Weighted Anderson clusters for the spin-(1, ½, ½) Heisenberg triangular tube

Each cell n ∈ ℤ has spins aₙ, bₙ and cₙ of lengths 1, ½ and ½ (ħ = 1), and

H = Σₙ [aₙ·aₙ₊₁ + bₙ·bₙ₊₁ + cₙ·cₙ₊₁ + 0.25 (aₙ·bₙ + bₙ·cₙ + aₙ·cₙ)].

Bound the ground-state energy per cell, e, by sharing each coupling among its copies in a finite cluster, equally and then optimally.

Gaps come from the printed, rounded bounds.

If the translates of K add up to H, then e is at least K's lowest level. All bounds are verified and rounded outwards. On the consecutive sites a₁, b₁, c₁, a₂, b₂, c₂ (written a₁…c₂), equal shares give

K = a₁·a₂ + b₁·b₂ + c₁·c₂ + (1/8) (a₁·b₁ + a₂·b₂ + b₁·c₁ + b₂·c₂ + a₁·c₁ + a₂·c₂).

The sectors of K begin at −3.53601 for total spin 0 (6 multiplets), −2.629 for 1 (13), −1.562 for 2 (11), −0.328 for 3 (5) and 1.8125 for 4 (1). So e ≥ −3.537.

On a₁…b₃, equal shares give

K = (1/2) (a₁·a₂ + a₂·a₃ + b₁·b₂ + b₂·b₃) + c₁·c₂ + (1/12) (a₁·b₁ + a₂·b₂ + a₃·b₃) + (1/8) (b₁·c₁ + b₂·c₂ + a₁·c₁ + a₂·c₂).

The lowest sectors of K begin at −2.874 for total spin ½ (43 multiplets), −2.746 for 3/2 (59), −1.999 for 5/2 (46) and −0.997 for 7/2 (23). So e ≥ −2.874.

The lowest multiplet has ⟨a₁·a₂⟩ = −1.495 and ⟨a₂·a₃⟩ = −1.490; ⟨b₁·b₂⟩ = −0.502 and ⟨b₂·b₃⟩ = −0.485; ⟨a₁·b₁⟩ = −0.55, ⟨a₂·b₂⟩ = −0.26 and ⟨a₃·b₃⟩ = −0.58; ⟨b₁·c₁⟩ = −0.003 and ⟨b₂·c₂⟩ = −0.017; ⟨a₁·c₁⟩ = −0.126 and ⟨a₂·c₂⟩ = −0.118. To first order, moving part of a positive coupling to a copy with a higher mean raises the level, though the joint optimum need not follow this for every copy. Optimizing and rounding gives

K = 0.5 a₁·a₂ + 0.5 a₂·a₃ + 0.5 b₁·b₂ + 0.5 b₂·b₃ + c₁·c₂ + 0.35 a₂·b₂ − 0.1 a₃·b₃ + 0.1 b₁·c₁ + 0.15 b₂·c₂ + 0.1 a₁·c₁ + 0.15 a₂·c₂.

The lowest sectors of K begin at −2.8133 for total spin ½, −2.8124 for 3/2, −2.262 for 5/2 and −1.221 for 7/2. So e ≥ −2.814. This cluster's −2.810 in the table below uses the shares before rounding.

Matrix-product states of bond dimension χ give e ≤ −1.994 (χ = 2), −2.181 (χ = 4), −2.325 (χ = 8), −2.352 (χ = 16), −2.369 (χ = 32) and −2.373 (χ = 48). For 9 of the 17 clusters tried, picked by their results, the table has the lower bound with equal shares, that level's total spin, and the bound with optimized shares. A gap is the distance to −2.373 as a fraction of |e| ≈ 2.373.

cluster | spins | states | equal shares | total spin | gap | optimized | gap | time
a₁…c₂ | 6 | 144 | −3.537 | 0 | 49% | −3.537 | 49% | 0.01 s
a₁…a₃ | 7 | 432 | −3.044 | 1 | 28% | −3.042 | 28% | 0.03 s
b₁…c₃ | 8 | 576 | −3.088 | 0 | 30% | −3.045 | 28% | 0.04 s
a₁…b₃ | 8 | 864 | −2.874 | ½ | 21% | −2.810 | 18% | 0.07 s
c₁…a₄ | 8 | 864 | −2.828 | 3/2 | 19% | −2.828 | 19% | 0.05 s
a₁…c₃ | 9 | 1728 | −2.689 | 0 | 13% | −2.578 | 8.6% | 0.08 s
b₁…a₄ | 9 | 1728 | −2.599 | 1 | 9.5% | −2.596 | 9.4% | 0.08 s
a₁…a₄ | 10 | 5184 | −2.636 | 0 | 11% | −2.571 | 8.3% | 0.2 s
a₁…b₄ | 11 | 10368 | −2.660 | ½ | 12% | −2.568 | 8.2% | 0.6 s

So −2.568 ≤ e ≤ −2.373. The lower bound comes from the row a₁…b₄, whose shares are listed below. On a₁…c₃ optimizing gains 0.111. With the rest kept equal, reweighting aₙ·aₙ₊₁, bₙ·bₙ₊₁ and cₙ·cₙ₊₁ alone recovers under 0.1% of the unrounded gain; aₙ·bₙ, bₙ·cₙ and aₙ·cₙ alone, over 99.9%.

On a₁…b₄, the rounded shares below, listed from left to right, prove e ≥ −2.568. At the optimum, some state of the lowest level gives all copies of a term one mean. The means are uncertified.

term | copies' means at equal shares | new shares | common mean at the optimum | trial state
aₙ·aₙ₊₁ | −1.68, −1.17, −1.69 | 0.31, 0.5, 0.19 | −1.475 | −1.363
bₙ·bₙ₊₁ | −0.65, −0.27, −0.65 | 0.32, 0.5, 0.18 | −0.485 | −0.430
cₙ·cₙ₊₁ | −0.49, −0.50 | 0.5, 0.5 | −0.486 | −0.430
aₙ·bₙ | −0.23, −0.18, −0.19, −0.25 | 0.01, 0.16, 0.1, −0.02 | −0.212 | −0.323
bₙ·cₙ | −0.02, −0.03, −0.01 | 0, 0.19, 0.06 | −0.037 | 0.045
aₙ·cₙ | −0.36, −0.21, −0.27 | −0.02, 0.24, 0.03 | −0.240 | −0.323

Periodic rings have the uncertified energies per cell −1.6249 for 3 cells (above [−2.568, −2.373]) and −2.5644 for 4 (inside).

With coupling J on aₙ·bₙ, bₙ·cₙ and aₙ·cₙ, the cluster a₁…b₃ has these rounded best shares. The upper bounds use χ ≤ 16.

J | equal-share bound | shares of aₙ·aₙ₊₁ | bₙ·bₙ₊₁ | aₙ·bₙ | bₙ·cₙ | aₙ·cₙ | e ≥ | e ≤
0.125 | −2.806 | 0.5, 0.5 | 0.5, 0.5 | −0.02, 0.185, −0.04 | 0.04, 0.085 | 0.02, 0.105 | −2.766 | −2.281
0.375 | −2.954 | 0.5, 0.5 | 0.5, 0.5 | −0.05, 0.525, −0.1 | 0.15, 0.225 | 0.1, 0.275 | −2.883 | −2.439
0.5 | −3.046 | 0.5, 0.5 | 0.5, 0.5 | −0.05, 0.65, −0.1 | 0.25, 0.25 | 0.1, 0.4 | −2.964 | −2.538
0.75 | −3.257 | 0.5, 0.5 | 0.5, 0.5 | 0, 0.75, 0 | 0.375, 0.375 | 0.25, 0.5 | −3.169 | −2.765